Ising network of six spins with a uniform cavity mode

With Pauli matrices X, Y, Z, and no cut-off on the quanta, whose energy is the unit,
H = h + a†a + gV(a + a†), g = 0.3,
h = X₁ + X₂ + X₃ + X₄ + X₅ + X₆ + 0.5(Z₁Z₂ + Z₁Z₅ + Z₂Z₃ + Z₂Z₅ + Z₂Z₆ + Z₃Z₄ + Z₃Z₆ + Z₄Z₅ + Z₄Z₆),
V = Z₁ + Z₂ + Z₃ + Z₄ + Z₅ + Z₆.
Enclose the lowest energy E.

Bounds are rounded outwards (lower ones down, upper ones up). Gaps come from the printed numbers.

h has the lowest level −6.478. With |A|² = A†A, dropping |a + gV|² leaves h − 0.09V² ≥ −6.828, where
V² = 6 + 2(Z₁Z₂ + Z₁Z₃ + Z₁Z₄ + Z₁Z₅ + Z₁Z₆ + Z₂Z₃ + Z₂Z₄ + Z₂Z₅ + Z₂Z₆ + Z₃Z₄ + Z₃Z₅ + Z₃Z₆ + Z₄Z₅ + Z₄Z₆ + Z₅Z₆).
The bound ignores the commutators
C = [h, V] = −2i(Y₁ + Y₂ + Y₃ + Y₄ + Y₅ + Y₆),
D = [V, C] = −4(X₁ + X₂ + X₃ + X₄ + X₅ + X₆),
C†C = 24 + 8(Y₁Y₂ + Y₁Y₃ + Y₁Y₄ + Y₁Y₅ + Y₁Y₆ + Y₂Y₃ + Y₂Y₄ + Y₂Y₅ + Y₂Y₆ + Y₃Y₄ + Y₃Y₅ + Y₃Y₆ + Y₄Y₅ + Y₄Y₆ + Y₅Y₆).

Eigenstates have ⟨[H, Va]⟩ = ⟨(C − V)a − gV²⟩ = 0. Adding cg times this and its adjoint turns the square into |a + g(1 − c)V − gcC|², and leaves h − g²[(1 + c²)V² − c(1 − c)D + c²C†C]. Its lowest level, a lower bound on E for any c, is at least −6.675 at c = 0.1, −6.639 at 0.15, −6.629 at 0.2, −6.648 at 0.25 and −6.698 at 0.3 (near the best of eleven values tried, 20 ms in all). For c = 0.2 the operator is
h − 0.0936V² + 0.0144D − 0.0036C†C = −0.648 + 0.9424(X₁ + X₂ + X₃ + X₄ + X₅ + X₆) − 0.0288(Y₁Y₂ + Y₁Y₃ + Y₁Y₄ + Y₁Y₅ + Y₁Y₆ + Y₂Y₃ + Y₂Y₄ + Y₂Y₅ + Y₂Y₆ + Y₃Y₄ + Y₃Y₅ + Y₃Y₆ + Y₄Y₅ + Y₄Y₆ + Y₅Y₆) + 0.3128(Z₁Z₂ + Z₁Z₅ + Z₂Z₃ + Z₂Z₅ + Z₂Z₆ + Z₃Z₄ + Z₃Z₆ + Z₄Z₅ + Z₄Z₆) − 0.1872(Z₁Z₃ + Z₁Z₄ + Z₁Z₆ + Z₂Z₄ + Z₃Z₅ + Z₅Z₆).

The adiabatic bound works with the coordinate q = (a + a†)/2 instead. The zero-point energy of an oscillator of frequency κ gives a†a ≥ (1 − κ²)q² − (1 − κ)/2, and what is left can be minimized at each q. The lowest level of h + 0.6qV is concave in q, so it lies above its chords, and its slope is at most 3.6 in size. At q = 0, ±0.4, …, ±2.4 it is at least −6.479, −6.543, −6.736, −7.052, −7.486, −8.035, −8.695. With κ = 0.7 the worst piece is −6.479 − 0.16q + 0.51q² − 0.15, at q ≈ 0.157, so E ≥ −6.642. A finer and wider grid gives −6.604 at κ = 0.75, and a coherent state at q = 0 gives E ≤ −6.478.

Ritz gives −6.553 with 1 quantum, −6.5630 with 2 and −6.564516 with 4. From below, E ≥ x if every 64×64 pivot Fₙ = h + n − x − (n + 1)g²VFₙ₊₁⁻¹V is positive, where a completed square shows Fₙ ≥ n/2 for large n. With that and Ritz at 23 quanta, E is in [−6.5645419, −6.5645418] (0.1 s). Relative to the shift from h's level (≈ 0.0865) the gaps are 305% (square), 75% (commutator) and 46% (adiabatic).

uncertified means | h | V² | D | C†C
lowest level at c = 0 | −6.43 | 4.41 | 22.80 | 30.22
at c = 0.2 | −6.46 | 4.06 | 22.58 | 32.37
Ritz state, with ⟨a†a⟩ ≈ 0.035 | −6.40 | 3.84 | 22.20 | 36.22

As g varies, with the lower bounds on the left:
g | square | commutator (c) | adiabatic (κ) | E | coherent state
0.075 | −6.498 | −6.487 (0.2) | −6.486 (0.985) | [−6.483, −6.482] | −6.478
0.15 | −6.559 | −6.513 (0.2) | −6.509 (0.94) | [−6.498, −6.497] | −6.478
0.225 | −6.665 | −6.559 (0.2) | −6.540 (0.88) | [−6.524, −6.523] | −6.478
0.3 | −6.828 | −6.629 (0.2) | −6.604 (0.75) | [−6.565, −6.564] | −6.478
0.45 | −7.464 | −6.929 (0.25) | −6.817 (0.35) | [−6.741, −6.740] | −6.478
0.6 | −10.021 | −9.787 (0.1) | −10.039 (0) | [−9.587, −9.586] | −9.528